A strict-correlation bound on the ground state of five electrons hopping on 7 sites of a honeycomb lattice

A finite lattice model has five spin-½ electrons, at most two per site. Along two unit vectors at 60°, the sites are A (1,0), B (1,1), C (2,1), D (2,2), E (3,2), F (0,3), G (1,3):

  A
   B C
      D E
   F G

The Coulomb pair energy 120/r is rounded to w = 120, 69, 60, 45, 40, 35 at squared distances r² = 1, 3, 4, 7, 9, 12. A pair on one site has w = 360. A uniform field, adding 24 per unit of the first coordinate, gives the rounded site energies v = A 24, B 24, C 48, D 48, E 72, F 0, G 24. With n_i counting the particles on site i, the Hamiltonian is Ĥ = T + Σ v_i n_i + W, where W is the total repulsion and T hops with amplitude −t = −10 along the bonds AB, BC, CD, DE, DG, FG. E₀ is its lowest eigenvalue.

Bounds are rounded outwards (lower ones down, upper ones up). Gaps come from the printed numbers.

The pair energies are
    A   B   C   D   E   F   G
A 360 120  69  45  35  45  40
B     360 120  69  45  69  60
C         360 120  69  60  69
D             360 120  69 120
E                 360  45  69
F                     360 120
G                         360

Upper bounds. Without hopping, the best configuration (list of occupied sites) is ACEFG, with repulsion 69 + 35 + 45 + 40 + 69 + 60 + 69 + 45 + 69 + 120 = 621 and site energy 168, so E₀ ≤ 789. A trial vector from diagonalizing 735 states of least |S_z| gives E₀ ≤ 774.12, with ⟨n⟩ = A 1.00, B 0.46, C 0.54, D 0.05, E 0.99, F 1.00, G 0.97 (rounding makes them total 5.01). Gaps are relative to the 14.88 that hopping gains.

Lower bounds. For any potential u, Ĥ = (T + Σ (v_i + u_i) n_i) + (W − Σ u_i n_i). The first part describes free fermions, and is at least the sum of its lowest filled levels, which are rounded down here. The second is classical, and is at least its minimum over the 266 configurations.
1. Take u = 0. The filled levels sum to −2·3.88 + 2·12.32 + 23.07 = 39.95. The classical minimum is 621, at ACEFG. So E₀ ≥ 660.95 (gap 761%).
2. Take u = −v, which leaves bare hopping. The filled levels sum to −2·19.70 − 2·12.86 − 6.85 = −71.97. The classical minimum is 621 + 168 = 789, at ACEFG. So E₀ ≥ 717.03 (gap 384%).
3. Take the mean field of the trial occupations, Σ_{j≠i} w_ij ⟨n_j⟩ + 180⟨n_i⟩, rounded and shifted: u = (4, 54, 34, 66, 0, 65, 85). The filled levels sum to 2·26.00 + 2·62.69 + 68.23 = 245.61. The classical minimum is 621 − 188 = 433, at ACEFG. So E₀ ≥ 678.61 (gap 642%).
4. Maximize over u, which is Kohn–Sham theory with the strictly correlated functional, and round: u = (51, 62, 35, 69, 0, 75, 55). The filled levels sum to 2·65.07 + 2·67.01 + 70.10 = 334.26. The classical minimum is 662 − 257 = 405, at ABDEF (tied with ABEFG and ACEFG). So E₀ ≥ 739.26 (gap 234%).

Before u is rounded, mixtures of the free ground states and of the classical minima share one density, A 1.00, B 0.65, C 0.35, D 0.13, E 1.00, F 1.00, G 0.87 (uncertified). The determinant of the filled levels is itself a trial state, with energy at most 979.9, which is worse than not hopping at all. The gap of 34.86 has two sources: the trial vector lies 30.75 above step 4's sum of levels and 4.11 above its classical minimum. Eight of the vector's likeliest configurations are
configuration | repulsion W | Σu | W − Σu above its minimum | probability
ACEFG | 621 | 216 | 0 | 0.519
ABEFG | 648 | 243 | 0 | 0.421
ABDEF | 662 | 257 | 0 | 0.021
ACDEF | 677 | 230 | 42 | 0.0088
ADEFG | 708 | 250 | 53 | 0.0054
ABDFG | 757 | 312 | 40 | 0.0053
BCEFG | 726 | 227 | 94 | 0.0045
ACDFG | 757 | 285 | 67 | 0.0041

Changing the hopping, with u optimized anew and each gap relative to that hopping's gain:
t | E₀ ≥, with u = 0 | E₀ ≥, best u | E₀ ≤ | gap
2 | 688.5 | 781.39 | 787.76 | 514%
8 | 669.2 | 750.46 | 778.32 | 261%
10 | 660.9 | 739.26 | 774.12 | 234%
20 | 607.8 | 680.29 | 746.74 | 157%
80 | 198.6 | 296.64 | 451.41 | 46%
200 | −659.0 | −527.27 | −342.40 | 16%